An electron and a repulsive charge in a disc with a magnetic field: local-energy bounds

In effective atomic units, H = ½(−i∇ + A)² + 1/r acts in the 2D continuum region r < 2, with ψ = 0 at r = 2. The vector potential A_φ = ½r describes a uniform field B = 1. States go as e^(imφ). Bound E, the second level with m = 0, from both sides. Levels are counted within that sector.

Bounds, including intermediate ones, are rounded outwards (lower ones down, upper ones up). Gaps and shortfalls come from the printed numbers.

Here ½(m/r + A_φ)² = 0.125r². Since 1/r + 0.125r² ≥ 0.944, and the second level without it is at least 3.808, E ≥ 4.752.

Put r = 2x and write the radial function as f(x). On 0 < x < 1,
  Hf = [−x f″ − f′ + (4 + 4x³)f]/(8x).
The boundary condition is f(1) = 0. Any such f with one simple node and a bounded local energy e = Hf/f is the second eigenfunction of H − e, with eigenvalue 0, so E lies between the extremes of e. The node is put at x = 1/2. For e to stay finite, f needs f′(0) = 4f(0) (the cusp), f″(1) = −f′(1) and f″(1/2) = −2f′(1/2).

The simplest choice is f = 21 + 84x − 349x² + 532x⁴ − 288x⁵ = (1 − x)(1 − 2x)(21 + 147x + 50x² − 144x³). Then e = (433 + 950x − 123x² + 147x³ + 50x⁴ − 144x⁵)/(42 + 294x + 100x² − 288x³), which is least near x = 0.49 and greatest at x = 0, so 5.02 ≤ E ≤ 433/42.

Degree 6 allows:
  f = (1 − x)(1 − 2x)(1 + 7x + 15x² − 29x³ + 10x⁴) = 1 + 4x − 4x² − 60x³ + 127x⁴ − 88x⁵ + 20x⁶,
  f′ = 4 − 8x − 180x² + 508x³ − 440x⁴ + 120x⁵,
  f″ = −8 − 360x + 1524x² − 1760x³ + 600x⁴,
  8x·Hf = 32x + 524x² − 2268x³ + 2724x⁴ − 1088x⁵ − 160x⁶ + 508x⁷ − 352x⁸ + 80x⁹,
  e = (8 + 155x − 118x² + 17x³ + 15x⁴ − 29x⁵ + 10x⁶)/(2 + 14x + 30x² − 58x³ + 20x⁴).
Expand both polynomials in x^j(1 − x)^(6 − j):
j | numerator | denominator | ratio
0 | 8 | 2 | 4.00
1 | 203 | 26 | 7.81
2 | 777 | 130 | 5.98
3 | 1255 | 242 | 5.19
4 | 1028 | 196 | 5.24
5 | 403 | 68 | 5.93
6 | 58 | 8 | 7.25
The denominators are positive, so f has no other zero and e is a weighted mean of the ratios. Rows 0 and 1 prove 4.00 ≤ E ≤ 7.81.

Degree 8 does better:
  f = (1 − x)(1 − 2x)(8 + 56x + 87x² − 43x³ − 278x⁴ + 264x⁵ − 64x⁶) = 8 + 32x − 65x² − 192x³ + 25x⁴ + 1012x⁵ − 1412x⁶ + 720x⁷ − 128x⁸,
  f′ = 32 − 130x − 576x² + 100x³ + 5060x⁴ − 8472x⁵ + 5040x⁶ − 1024x⁷,
  f″ = −130 − 1152x + 300x² + 20240x³ − 42360x⁴ + 30240x⁵ − 7168x⁶,
  8x·Hf = 388x + 1468x² − 1136x³ − 25072x⁴ + 54620x⁵ − 41696x⁶ + 11172x⁷ + 3536x⁸ − 5648x⁹ + 2880x¹⁰ − 512x¹¹,
  e = (97 + 658x + 1496x² − 3096x³ + 1375x⁴ − 107x⁵ − 278x⁶ + 264x⁷ − 64x⁸)/(16 + 112x + 174x² − 86x³ − 556x⁴ + 528x⁵ − 128x⁶).
Expand both polynomials in x^j(1 − x)^(8 − j):
j | numerator | denominator | ratio
0 | 97 | 16 | 6.063
1 | 1434 | 240 | 5.975
2 | 8818 | 1406 | 6.272
3 | 25130 | 4206 | 5.975
4 | 38155 | 6664 | 5.726
5 | 32815 | 5740 | 5.717
6 | 15665 | 2670 | 5.867
7 | 3765 | 630 | 5.976
8 | 345 | 60 | 5.750
Rows 5 and 2, rounded outwards, prove 5.716 ≤ E ≤ 6.272. Subdivision sharpens that to 5.750 ≤ E ≤ 6.072, with e least at x = 1.

The next level in the sector is Δ ≈ 5.87 higher. Polynomials that share a numerical solution's node, near x = 0.5044, are fitted to flatten e about its energy. Checked exactly, they give:
degree | lower | upper | gap/Δ | seconds
7 | 5.72 | 6.11 | 0.066 | 0.01
9 | 5.913 | 5.940 | 0.0046 | 0.02
11 | 5.92665 | 5.92756 | 1.6e-4 | 0.02
13 | 5.927121 | 5.927144 | 3.9e-6 | 0.04
16 | 5.927132315 | 5.927132359 | 7.5e-9 | 0.06

At E ≈ 5.927 the eigenfunction's series begins 1 + 4x − 7.85x² − 24.6x³ + 17.4x⁴ + 50.0x⁵, and f/8 begins 1 + 4x − 8.13x² − 24x³ + 3.13x⁴ + 127x⁵. The printed f of degree 8 has ⟨r⟩ ≈ 0.9671, against 0.9631 for the eigenfunction (both uncertified). Its bounds are 0.055 Δ apart, while its mean energy is only 5.4e-5 Δ below E (from unrounded values). With the node held at 1/2, the fit of degree 16 gives only 5.80 ≤ E ≤ 6.04, a gap of 0.041 Δ. The comparison bound falls short of the best upper bound by 0.20 Δ (potential's minimum).

Local-energy bounds on the same level with ∂ψ/∂r = −σψ at r = 2:
σ | lower | upper
0 | 3.7310 | 3.7311
0.5 | 3.9694 | 3.9695
5 | 5.1404 | 5.1405
∞ (ψ = 0) | 5.9271 | 5.9272